Exactly solvable pieces for the spin-1 Heisenberg model on a five-coordinated tetragonal net, J = (1, 1/3, 1)

Spins 1 sit on an infinite five-coordinated tetragonal net. Its 3D cell has four sites (A1 to A4), and A4(1,0,0) is A4 shifted by (1,0,0) cells. Each cell's ten bonds form three symmetry classes:
class 1, J₁ = 1: A1–A2, A3–A4(1,0,0) (making dimers)
class 2, J₂ = 1/3: A1–A2(1,−1,0), A1–A2(1,0,1), A3–A4, A3–A4(0,1,−1) (making chains)
class 3, J₃ = 1: A1–A3, A1–A3(0,0,1), A2–A4, A2–A4(0,1,0) (making chains)
H = Σ J Sᵢ·Sⱼ counts each bond once, with ħ = 1. Bound the ground-state energy per site, e.

Decimal bounds are rounded outwards (lower ones down, upper ones up). Gaps and percentages come from the printed numbers.

Let cₖ be the mean of ⟨S·S⟩ over class k. The classes have 1/2, 1 and 1 bonds per site, so e = (1/2)c₁ + (1/3)c₂ + c₃. An operator inequality on a small piece, averaged over its symmetry copies, constrains c₁, c₂ and c₃ in any state. Minimizing e under such constraints gives a lower bound. A piece's sites are numbered as listed, and a sum of spins shares its letter with its quantum number.

Single bonds allow −2 ≤ c₁, c₂, c₃ ≤ 1, so e ≥ −11/3, with the optimum c = (−2, −2, −2).

Stars.
(a) On the three-arm star {A1, A2, A3, A3(0,0,1)}, K = S₂+S₃+S₄ and T = S₁+K give S₁·K = (1/2)T(T+1) − (1/2)K(K+1) − 1, with minimum −4 at (K, T) = (3, 2) (next −3 at (2, 1), then −2 at (1, 0)). Its bonds 1–2 (class 1) and 1–3, 1–4 (class 3) give c₁ + 2c₃ ≥ −4, which the last optimum's −6 violates.
(b) On the four-arm star {A1, A2, A3, A3(0,0,1), A2(1,−1,0)}, K = S₂+S₃+S₄+S₅ and T = S₁+K give S₁·K = (1/2)T(T+1) − (1/2)K(K+1) − 1, with minimum −5 at (K, T) = (4, 3) (next −4 at (3, 2), then −3 at (2, 1)). Its bonds 1–2 (class 1), 1–5 (class 2) and 1–3, 1–4 (class 3) give c₁ + c₂ + 2c₃ ≥ −5, which the last optimum's −8 violates.
By (a) and (b), e = (1/6)(c₁ + 2c₃) + (1/3)(c₁ + c₂ + 2c₃) ≥ −2/3 − 5/3 = −7/3, now at c = (−1, −1, −3/2).

Complete multipartite pieces.
(c) On the square {A1, A4, A2, A3} (opposite corners first), K = S₁+S₂, L = S₃+S₄ and T = K+L give K·L = (1/2)T(T+1) − (1/2)L(L+1) − (1/2)K(K+1), with minimum −6 at (K, L, T) = (2, 2, 0) (next −5 at (2, 2, 1)). Its bonds 1–3 (class 1), 2–4 (class 2) and 1–4, 2–3 (class 3) give c₁ + c₂ + 2c₃ ≥ −6, which the last optimum's −5 satisfies.
They gain nothing, as c = (−1, −1, −3/2) still satisfies the one inequality kept for these pieces.

Trial states give upper bounds.
Put A2 and A3 down and A1 and A4 up in every cell. Then 2 of 2, 4 of 4 and 4 of 4 bonds are antiparallel, so c = (−1, −1, −1) and e ≤ −11/6 < −1.8333.
On each antiparallel bond of class 1 or 3, with i up and j down, now apply exp(−2iθ SˣᵢSʸⱼ), and write s = sin θ, u = cos θ. These gates commute, and a partner of spin S shortens a site's mean spin by u^(2S). Summing 2S over a site's partners gives m = 6. With g = uᵐ⁻¹, a gated bond's ⟨S·S⟩ is multiplied by gᵢgⱼ + s(gᵢ + gⱼ), and any other's by u^(2S) for each partner that its ends don't share:
  c₁ = −u¹⁰ − 2su⁵
  c₂ = −u¹²
  c₃ = −u¹⁰ − 2su⁵
At s = 0.15, c ≈ (−1.17586, −0.87237, −1.17586) and e ≤ −2.0545.

Each row keeps the pieces above it, except in the last column. Gaps run from the exact fractions above to the −2.0545 of the gated state, relative to its magnitude.
pieces added | inequalities kept for these pieces (the strongest for each left side) | e ≥ | gap | e ≥ from these and single bonds
single bonds | 6 | −3.6667 | 78% | −3.6667
stars | 13 | −2.3334 | 14% | −2.3334
complete multipartite pieces | 1 | −2.3334 | 14% | −3.0000
The last column also rests on:
  for complete multipartite pieces, e = (1/6)c₁ + (1/3)c₃ + (1/3)(c₁ + c₂ + 2c₃) ≥ −1/3 − 2/3 − 2 = −3
Of the inequalities kept in all rows together, eleven aren't printed above, as no bound in the table needs them.

So −2.3334 ≤ e ≤ −2.0545. The gated state leaves slack 0.4724 in (a) and 0.6001 in (b). Multiplied by 1/6 and 1/3, that is 28% and 72% of the gap of 0.2789. With e ≤ −2.0545, the inequalities above force c₂ ≤ −0.163; c₃ ≤ −0.387.

Varying J₂ alone also uses:
  c₁ + 2c₂ ≥ −4, from equal weights on the three-arm star {A1, A2, A2(1,−1,0), A2(1,0,1)}
  2c₂ + 2c₃ ≥ −5, from equal weights on the four-arm star {A1, A3, A3(0,0,1), A2(1,−1,0), A2(1,0,1)}
  c₁ + 2c₂ + 2c₃ ≥ −6, from equal weights on the five-arm star {A1, A2, A3, A3(0,0,1), A2(1,−1,0), A2(1,0,1)}
The bound is then a broken line:
J₂ | optimal c | e ≥
0 to 1 | (−2, −1, −1) | −2 − J₂
1 to 2 | (−1, −3/2, −1) | −3/2 − (3/2)J₂